Sharing the kinetic energy among the terms of the potential 0.5√r + r⁶

In the continuum in three dimensions, H = −∇² + V(r) (ħ = 1, mass ½), with V(r) = 0.5√r + r⁶. Bound the lowest level E for ℓ = 0, ℓ = 4 and ℓ = 6 by splitting H into two one-term problems. Errors, in brackets, are relative to the kinetic energy.

Bounds are rounded outwards (lower ones down, upper ones up), and the scaled levels ε are rounded down. Errors come from the printed numbers.

Give each term a share x of T = −∇². The lowest level of a sum is at least the sum of the lowest levels, which by scaling are 0.5^(4/5) x^(1/5) ε for 0.5√r and x^(3/4) ε for r⁶. Each ε is the level for coefficients of unit size. It depends on λ, where the centrifugal term is (λ² − ¼)/r². Validated node counts bound ε from below. The best shares make ⟨T⟩ equal in the pieces' own ground states. Next, λ²/r² can have its own shares y, so that a piece's kinetic part is proportional to x(−d²/dr² − 1/(4r²)) + yλ²/r², and its own λ is λ√(y/x). The best y make the pieces agree on ⟨1/r²⟩ too. Moments are uncertified, as is a piece's slack, which is its energy in the true state minus its lowest level. Errors are measured from the middle of the true level's interval.

For ℓ = 0, λ = 0.5, and the true level has 4.77373 < E < 4.77374, ⟨T⟩ ≈ 3.28 and ⟨1/r²⟩ ≈ 3.77. With ε = 1.83339 and 4.33859, equal shares give 0.917 + 2.580, or E ≥ 3.49 (39%), and ⟨T⟩ ≈ 0.367 and 3.87. Shares 0.0323 and 0.9677 give 0.5300 + 4.2331, or E ≥ 4.763 (0.33%), with ⟨T⟩ ≈ 3.28 and 3.28, and ⟨1/r²⟩ ≈ 4.99 and 3.73. With both kinds of share:
term | x | y | own λ | ε | level | ⟨1/r²⟩ | share of slack
0.5√r | 0.024 | 0.0549 | 0.75622 | 1.96893 | 0.53635 | 3.77 | 98%
r⁶ | 0.976 | 0.9451 | 0.49202 | 4.30912 | 4.23132 | 3.77 | 2%
This sums to E ≥ 4.7676 (0.19%), so y removes 43% of the error. The radial function exp(−½(r/b)²) has ⟨H⟩ ≈ 1.5/b² + 0.518526√b + 13.125b⁶. At b = 0.662 that is 3.423 + 0.422 + 1.105, so E ≤ 4.95 (5.4%). The radial function exp(−½(r/b)^2.7) has ⟨H⟩ ≈ 2.34537/b² + 0.474167√b + 2.93375b⁶. At b = 0.844 that is 3.2925 + 0.4356 + 1.0604, so E ≤ 4.789 (0.47%).

For ℓ = 4, λ = 4.5, and the true level has 25.599675 < E < 25.599676, ⟨T⟩ ≈ 18.8 and ⟨1/r²⟩ ≈ 0.715. With ε = 3.21233 and 25.0415, equal shares give 1.606 + 14.890, or E ≥ 16.4 (49%), and ⟨T⟩ ≈ 0.642 and 22.3. Shares 0.00734 and 0.99266 give 0.69045 + 24.90352, or E ≥ 25.5939 (0.031%), with ⟨T⟩ ≈ 18.8 and 18.8, and ⟨1/r²⟩ ≈ 0.789 and 0.714. With both kinds of share:
term | x | y | own λ | ε | level | ⟨1/r²⟩
0.5√r | 0.003 | 0.00872 | 7.6720 | 3.8758 | 0.696565 | 0.715
r⁶ | 0.997 | 0.99128 | 4.4871 | 24.9586 | 24.902422 | 0.715
This sums to E ≥ 25.59898 (0.0037%), so y removes 88% of the error. The radial function r⁴ exp(−½(r/b)^2.8) has ⟨H⟩ ≈ 11.8933/b² + 0.626281√b + 24.70615b⁶. At b = 0.795 that is 18.8178 + 0.5584 + 6.2375, so E ≤ 25.614 (0.076%).

For ℓ = 6, λ = 6.5, and the true level has 39.481294 < E < 39.481295, ⟨T⟩ ≈ 29.2 and ⟨1/r²⟩ ≈ 0.571. With ε = 3.65155 and 38.8958, equal shares give 1.83 + 23.13, or E ≥ 24.9 (50%), and ⟨T⟩ ≈ 0.730 and 34.7. Shares 0.00497 and 0.99503 give 0.72598 + 38.75073, or E ≥ 39.4767 (0.016%), with ⟨T⟩ ≈ 29.2 and 29.2, and ⟨1/r²⟩ ≈ 0.616 and 0.571. With both kinds of share:
term | x | y | own λ | ε | level | ⟨1/r²⟩
0.5√r | 0.0019 | 0.00566 | 11.219 | 4.45808 | 0.731265 | 0.571
r⁶ | 0.9981 | 0.99434 | 6.4877 | 38.8049 | 38.749590 | 0.571
This sums to E ≥ 39.48085 (0.0015%), so y removes 90% of the error. The radial function r⁶ exp(−½(r/b)^2.8) has ⟨H⟩ ≈ 17.52466/b² + 0.665392√b + 44.9097b⁶. At b = 0.774 that is 29.2528 + 0.5854 + 9.6557, so E ≤ 39.494 (0.044%).